Be₂⁷⁺ at a bond length of 1, lowest δg state: a short moment bootstrap, with its complete proof

An electron moves around two fixed nuclei on the z axis: A, of charge 4, at z = −0.5, and B, of charge 4, at z = 0.5. Its distances are a from A and b from B. E is the lowest level with angular momentum 2 about the z axis. In atomic units, without the constant Coulomb energy between A and B,
  H = −∇²/2 + V, with V = −4/a − 4/b.
A large variational calculation gives a computed E, which guides the searches but is not used in the proofs. The task is to bound E from both sides without a basis set, by a proof that can be checked by hand.

Use the prolate spheroidal coordinates λ = a + b and μ = a − b, and let p = λ² − μ², so that λ ≥ 1, −1 ≤ μ ≤ 1 and V = −16λ/p. The lowest state is unique and has no nodes beyond those that its symmetry forces, so it is χ times a function of λ and μ that is even in μ, where χ = (x + iy)². As ∇²χ = 0, ∇²(χf) = χΔf, where Δf = ∇²f + 2∇χ·∇f/χ. Then
  |∇λ|² = 4(λ² − 1)/p, |∇μ|² = 4(1 − μ²)/p, ∇λ·∇μ = 0, Δλ = 24λ/p, Δμ = −24μ/p.

Let ψ be the lowest state, ⟨X⟩ the mean of X with weight |ψ|², and g = ∇ ln(ψ/χ). For any function f, ⟨f(H − E)⟩ = 0, which after integrating by parts reads
  ⟨f|g|²/2 + f(V − E) − Δf/4⟩ = 0.
For any vector field Y, integrating by parts gives
  ⟨Y·g + div Y/2⟩ = 0,
where div includes the weight |χ|², so that div(h∇v) = ∇h·∇v + hΔv. Here Y and ∇f must stay bounded near the charges, have no jumps, and grow at most like a power, so that no boundary term is left. The bootstrap keeps a few of these identities, forgets that they come from a wave function, and allows any probability distribution of the configuration and of g that satisfies them. The bound is the lowest energy of any allowed distribution. An identity that this distribution already satisfies can't improve it alone. One that it violates may not either, if other distributions tie with it. To prove a bound, add the identities with multipliers, so that f and Y become sums. Completing the square in g gives
  ⟨f(V − E) − Δf/4 + div Y/2 − |Y|²/(2f)⟩ ≤ 0, provided that f ≥ 0.
So if the function in these brackets is nowhere negative with E₀ in place of E, then (E − E₀)⟨f⟩ ≥ 0, and E ≥ E₀. “Proved” means that this was verified rigorously for all configurations by Bernstein subdivision. Proved bounds are rounded outwards, the window comes from the printed bounds, and its percentage is rounded up. Limits are for ε → 0⁺, and a vanishing probability can still add to a mean that is large there. The distributions are rounded, so they meet even the kept identities only to within about 3% of their terms.

Each round scans a list of 12 simple identities for single additions, taking each f with its matching Y. It also looks for groups, by adding all the identities up to some degree and, if they gain, dropping the least useful in turn. It sets aside additions that gain too little, are numerically doubtful, or would make more than 6 identities in all. Of the rest it keeps the one with the largest estimate of ln(old gap/new gap)/(n + 1), even if another has a better bound. Here n is the number of identities added, and the gap is to the computed E. Any other additions shown are picked afterwards, and only if their bounds are worse and don't nearly tie. The tests on the distributions also come afterwards, and play no part in the choice.

Start with (1) and (2):
  (1) f = 1: ⟨|g|²⟩/2 − 16⟨λ/p⟩ − E = 0.
  (2) Y = ∇λ: ⟨∇λ·g⟩ + 12⟨λ/p⟩ = 0.
With f = 1 and Y = 1.334∇λ, E ≥ −3.56 is proved.
The allowed distribution with the lowest energy is about this one (computed), which no wave function has:
  probability 1 at λ = 6, μ = 1 (on the axis, 2.5 from B), with g = −1.33∇λ
  probability 0.55ε at λ = 1 + ε, μ = 1 (at B), with g = −1.33∇λ

Round 1. Some of the candidate identities, tested on this distribution with E = −3.56:
  (3) Y = λμ∇μ: ⟨λμ∇μ·g⟩ + 2⟨λ/p⟩ − 14⟨λμ²/p⟩ = 0.
    Here the left side is 0 + 0.89 − 6.25 ≈ −5.36.
  (4) f = λ: ⟨λ|g|²⟩/2 − 6⟨λ/p⟩ − 16⟨λ²/p⟩ − E⟨λ⟩ = 0.
    Here the left side is 21.2 − 2.7 − 20.9 + 21.4 ≈ 19.0.
  (5) Y = λ∇λ: ⟨λ∇λ·g⟩ + 14⟨λ²/p⟩ − 2⟨1/p⟩ = 0.
    Here the left side is −31.9 + 18.3 − 0.6 ≈ −14.2.
  (6) f = μ²: ⟨μ²|g|²⟩/2 − 2⟨1/p⟩ + 14⟨μ²/p⟩ − 16⟨λμ²/p⟩ − E⟨μ²⟩ = 0.
    Here the left side is 3.54 − 0.61 + 4.25 − 7.14 + 3.56 ≈ 3.60.
  (7) Y = μ²∇λ: ⟨μ²∇λ·g⟩ + 12⟨λμ²/p⟩ = 0.
    Here the left side is −5.32 + 5.36 ≈ 0.04.
  (8) Y = μ∇μ: ⟨μ∇μ·g⟩ + 2⟨1/p⟩ − 14⟨μ²/p⟩ = 0.
    Here the left side is 0 + 0.61 − 4.25 ≈ −3.64.
Adding identities to those kept so far would give (computed):
  (3): E ≥ −3.18
  (4) and (5): no gain (meaning under about 1% of what is left to gain)
  (6) and (7): E ≥ −3.15
  (8): E ≥ −3.14
Keep (8). The optimum is near f = 1 and Y = 1.19∇λ − 0.23μ∇μ.
The search goes on, and adds identities in one more round. A short proof is then sought for each round in turn, from the last back, and this is the latest round that gives one. The best bound proved along the way, by Bernstein subdivision, is E ≥ −3.1168, with f = 1 + 0.003λ² and Y = (1.1103 + 0.04λ)∇λ − 0.233μ∇μ.

For a short proof, settle for E₀ = −3.15. Try larger and larger scales for the multipliers, rounding them to whole numbers one at a time and optimizing the rest again. The shortest proof found has f = 40 and Y = 48∇λ − 9μ∇μ. Then
  Δf = 0
  div Y = −36(1 − 32λ − 7μ²)/p
  |Y|² = 9216(λ² − 1)/p + 324μ²(1 − μ²)/p
  U = f(V − E₀) − Δf/4 + div Y/2 = −2(9 + 32λ − 63p − 63μ²)/p
No term of f is negative, so it remains to show that 2fU ≥ |Y|². Multiply by D = λ² − μ², which is positive:
  2DU = −36 − 128λ + 252λ²
  D|Y|² = −9216 + 9216λ² + 324μ² − 324μ⁴
  N = D(2fU − |Y|²) = 7776 − 5120λ + 864λ² − 324μ² + 324μ⁴
N/(Df²) is lowest near λ = 3, μ = 0.69, so try simple squares, including some that are small there, along with factors that can't be negative in any configuration, and choose among them by linear programming:
  N = 854(3 − λ)² + 81(1 − 2μ²)² + 9 + 4λ + 10λ²
In the final forms, every term is a product of squares and of factors that are nonnegative in the allowed ranges, so N ≥ 0 everywhere, and E ≥ −3.15.

For an upper bound, try ψ = χP exp(−S), with S = αλ and P a polynomial. With the parameters optimized (computed), a constant polynomial gives −3.1094.
For one more term in it, seven candidates are tried. The best, and a few of those that do clearly worse, would give:
  μ⁴: −3.1103
  λ³: −3.1097
  μ²: −3.1107
Keep μ².

Take S = 13λ/11 and P = 7 + μ². By the variational principle E ≤ ⟨WP² + |∇P|²/2⟩/⟨P²⟩, where ⟨X⟩ is now the mean of X with weight |χ|² exp(−2S). Here
  W = V + ΔS/2 − |∇S|²/2 = 2(169 − 110λ − 169λ²)/(121p)
  P² = 49 + 14μ² + μ⁴
  |∇P|²/2 = 8(μ² − μ⁴)/p
The volume element times |χ|² is proportional to (1 − μ²)²(λ² − 1)²(λ² − μ²), with μ from 0 to 1 and λ from 1 to ∞. Every integrand is then a polynomial times exp(−kλ), and the integrals Aₙ of λⁿ exp(−kλ) obey Aₙ = A₀ + nAₙ₋₁/k. This gives ⟨1/p⟩ ≈ 0.1331, ⟨λ/p⟩ ≈ 0.3490, ⟨λ²/p⟩ ≈ 1.019, ⟨μ²/p⟩ ≈ 0.01901, ⟨λμ²/p⟩ ≈ 0.04986, ⟨μ²⟩ ≈ 0.1392, ⟨λ²μ²/p⟩ ≈ 0.1456, ⟨μ⁴/p⟩ ≈ 0.006337, ⟨λμ⁴/p⟩ ≈ 0.01662, ⟨μ⁴⟩ ≈ 0.04564 and ⟨λ²μ⁴/p⟩ ≈ 0.04852.
With the exact means, ⟨P²⟩ ≈ 50.9949 and ⟨WP² + |∇P|²/2⟩ ≈ −158.621, which proves E ≤ −3.1105.

Together, −3.15 ≤ E ≤ −3.1105, a window of 0.0395. The continuum for this symmetry starts at 0, so the state is bound, and the window is at most 1.3% of its binding energy.